Three qubits on a chain with ZZ coupling, and two modes with anisotropic and bond coupling

With Pauli matrices X, Y, Z and untruncated oscillators a and b, in units of a's quantum,
H = Z₁ + Z₂ + 2Z₃ + Z₁Z₂ + Z₂Z₃ + a†a + 2b†b + [(0.6(X₁ − X₃) − 0.3i(Y₁ − Y₃))a† + h.c.] + 0.5(Z₁Z₂ − Z₂Z₃)(b + b†).
Bound the ground energy E from below, by sums of squares and by constraints on the ground state's moments.

Bounds are rounded outwards (lower ones down, upper ones up). Gaps and percentages come from the printed numbers, unless stated otherwise.

H is real and commutes with Z₂ and Z₁Z₃(−1)^(a†a). A Ritz state with up to 8 quanta gives E ≤ −4.04663369, which is S ≈ 0.0466 below the uncoupled level at −4.000. Dropping the squares A†A with A = 0.6(X₁ − X₃) − 0.3i(Y₁ − Y₃) + a and 2A†A with A = 0.25(Z₁Z₂ − Z₂Z₃) + b leaves −1.15 + 0.64Z₁ + Z₂ + 1.64Z₃ + Z₁Z₂ + Z₂Z₃ + 0.72X₁X₃ + 0.18Y₁Y₃ + 0.25Z₁Z₃, so E ≥ −4.2140, a gap of 3.6 S.

Any other squares A†A may be dropped too, if what remains acts on the qubits alone. Letting A combine a, a†, b, b† and qubit operators of the same symmetry gives −4.0523, closing 97% of that gap. Further terms in A, the best pair first, with the runners-up in brackets:
Z₁Z₃b and Z₁Z₃b†: −4.0482, 99% closed (in their place, the pair with Z₁Z₂Z₃b would reach about −4.0482 and that with Z₃b −4.0483).
iY₁a and iY₁a†: −4.04744, 99.5% closed (in their place, the pair with iY₁Z₂a would reach about −4.04744 and that with X₁Z₃a −4.04744).
Z₁Z₂X₃a and Z₁Z₂X₃a†: −4.04685, 99.9% closed (in their place, the pair with Z₁X₃a would reach about −4.04685 and that with iY₃a −4.04689).

Pruned and rounded, such a certificate is H = R + Σ Qᵢⱼvᵢ†vⱼ, with Q positive semidefinite and given by its lower triangle:
v = (X₁, iY₁, X₃, iY₃, iY₁Z₂, Z₂X₃, a, a†),
Q = [0.574; −0.254, 0.153; −0.395, 0.194, 0.492; 0.493, −0.191, −0.511, 0.654; −0.281, 0.072, 0.16, −0.276, 0.208; −0.118, 0.013, 0.048, −0.159, 0.115, 0.104; 0.496, −0.324, −0.536, 0.424, −0.083, 0.057, 0.96; 0.104, −0.024, −0.064, 0.124, −0.083, −0.057, 0, 0.04].
v = (Z₁Z₂, Z₂Z₃, b, Z₁Z₃b),
Q = [0.126; −0.125, 0.126; 0.25, −0.25, 1; −0.25, 0.25, 0, 1].
Expanding reproduces H's terms with oscillators, here up to adjoints:
X₁a: 0.496 + 0.104 = 0.6
iY₁a: 0.324 − 0.024 = 0.3
X₃a: −0.536 − 0.064 = −0.6
iY₃a: −0.424 + 0.124 = −0.3
Z₁Z₂b: 0.25 + 0.25 = 0.5
Z₂Z₃b: −0.25 − 0.25 = −0.5
a†a: 0.96 + 0.04 = 1
b†b: 1 + 1 = 2
iY₁Z₂a: 0.083 − 0.083 = 0
Z₂X₃a: 0.057 − 0.057 = 0
What remains is R = −2.477 + 0.492Z₁ + 0.76Z₂ + 0.978Z₃ + 0.438Z₁Z₂ + 0.79X₁X₃ + 0.382Y₁Y₃ + 0.25Z₁Z₃ + 0.682Z₂Z₃ + 0.236X₁Z₂X₃ + 0.552Y₁Z₂Y₃, whose lowest eigenvalue gives E ≥ −4.059. This short version closes 93% of the first gap.

Allowing every A that is linear in the oscillators is the same as minimizing ⟨H⟩ over moments of degree 2 with all ⟨A†A⟩ ≥ 0, and gives −4.046644. An eigenstate also has ⟨[H, O]⟩ = 0, which that optimum violates. Of the most violated cases, these four gain most, with shares from unrounded bounds:
[H, iY₁X₃b] = 0.5(X₁Z₂X₃ + Y₁Z₂Y₃) + 2X₁X₃b − 2iY₁X₃b − 4Y₁Y₃b + 2(X₁Z₂X₃b − Y₁Z₂Y₃b) − 0.6i(Y₁Z₃ab − Y₁Z₃a†b) − 1.2(Z₁X₃ab + Z₁X₃a†b) + X₁Z₂X₃b² + X₁Z₂X₃b†b + Y₁Z₂Y₃b² + Y₁Z₂Y₃b†b has the mean −8.9e-4. Imposed alone, it closes under 1% of what is left.
[H, iY₁Z₂X₃b] = 0.5(X₁X₃ + Y₁Y₃) + 2(X₁X₃b − Y₁Y₃b) + 2X₁Z₂X₃b − 2iY₁Z₂X₃b − 4Y₁Z₂Y₃b + X₁X₃b² + X₁X₃b†b + Y₁Y₃b² + Y₁Y₃b†b − 0.6i(Y₁Z₂Z₃ab − Y₁Z₂Z₃a†b) − 1.2(Z₁Z₂X₃ab + Z₁Z₂X₃a†b) has the mean −8.9e-4. Imposed alone, it closes under 1% of what is left.
[H, X₁Z₂X₃b] = −0.5i(X₁Y₃ − Y₁X₃) + 2i(X₁Y₃b + Y₁X₃b) − 2X₁Z₂X₃b + 4iX₁Z₂Y₃b + 2iY₁Z₂X₃b − i(X₁Y₃b² + X₁Y₃b†b − Y₁X₃b² − Y₁X₃b†b) − 0.6(X₁Z₂Z₃ab − X₁Z₂Z₃a†b − Z₁Z₂X₃ab + Z₁Z₂X₃a†b) has the mean 8.0e-4. Imposed alone, it closes under 1% of what is left.
[H, X₁X₃b] = −0.5i(X₁Z₂Y₃ − Y₁Z₂X₃) − 2X₁X₃b + 4iX₁Y₃b + 2iY₁X₃b + 2i(X₁Z₂Y₃b + Y₁Z₂X₃b) − 0.6(X₁Z₃ab − X₁Z₃a†b − Z₁X₃ab + Z₁X₃a†b) − i(X₁Z₂Y₃b² + X₁Z₂Y₃b†b − Y₁Z₂X₃b² − Y₁Z₂X₃b†b) has the mean 8.0e-4. Imposed alone, it closes under 1% of what is left.
A ground state has ⟨O†[H, O]⟩ ≥ 0 as well, since O cannot lower its energy. The cases that limit the fourth moments are
O = a²: ⟨1.2(X₁a†²a − X₃a†²a) − 0.6i(Y₁a†²a − Y₃a†²a) + 2a†²a²⟩ ≤ 0.
O = ab: ⟨0.6(X₁a†b†b − X₃a†b†b) − 0.3i(Y₁a†b†b − Y₃a†b†b) + 0.5(Z₁Z₂a†b†a − Z₂Z₃a†b†a) + 3a†b†ab⟩ ≤ 0.
O = b²: ⟨Z₁Z₂b†²b − Z₂Z₃b†²b + 4b†²b²⟩ ≤ 0.

In the table O runs over the products whose commutator fits the degree, and ⟨Oᵢ†[H, Oⱼ]⟩ is a positive matrix. A row keeps the bound from a subset of its constraints if that came out higher.
constraints | moments | lower bound | gap/S | time
degree 2: squares | 131 | −4.046644 | 2.2e-4 | 50 ms
and [H, O] | 131 | −4.0466398 | 1.3e-4 | 60 ms
and O†[H, O] | 131 | −4.0466398* | 1.3e-4 | 0.2 s
degree 4: squares alone | 583 | −4.046644 | 2.2e-4 | 1 s
and O†[H, O] for O = a², ab, b² | 583 | −4.04663390 | 4.5e-6 | 2 s
and [H, O] | 583 | −4.04663377 | 1.7e-6 | 2 s
and O†[H, O] | 583 | −4.04663377* | 1.7e-6 | 8 s
*Proved, but the solver was too inaccurate to tell whether these constraints give more.
Squares of degree 4 alone gain nothing, as their quartic terms cannot cancel. The solver's residuals are bounded with the ground state's ‖aᵏψ‖ ≤ 1.8ᵏ and ‖bᵏψ‖ ≤ 0.5ᵏ, which follow from taking those powers for O. Maximizing ⟨H⟩ under the last row's constraints gives E ≤ −4.04614 with no trial state.

With ⟨H⟩ held below the Ritz bound, the sixth row encloses these moments of the equal mixture of ground states:
moment | first row's optimum (uncertified) | proved
⟨Z₁⟩ | −0.983 | [−0.9826, −0.9825]
⟨Z₂⟩ | 1.000 | [0.9999, 1.0000]
⟨Z₃⟩ | −0.991 | [−0.9912, −0.9911]
⟨Z₁Z₂⟩ | −0.983 | [−0.9826, −0.9825]
⟨Z₂Z₃⟩ | −0.991 | [−0.9912, −0.9911]
⟨X₁a⟩ | −0.106 | [−0.1062, −0.1061]
⟨iY₁a⟩ | 0.078 | [0.0778, 0.0779]
⟨X₃a⟩ | 0.076 | [0.0761, 0.0762]
⟨iY₃a⟩ | −0.055 | [−0.0549, −0.0548]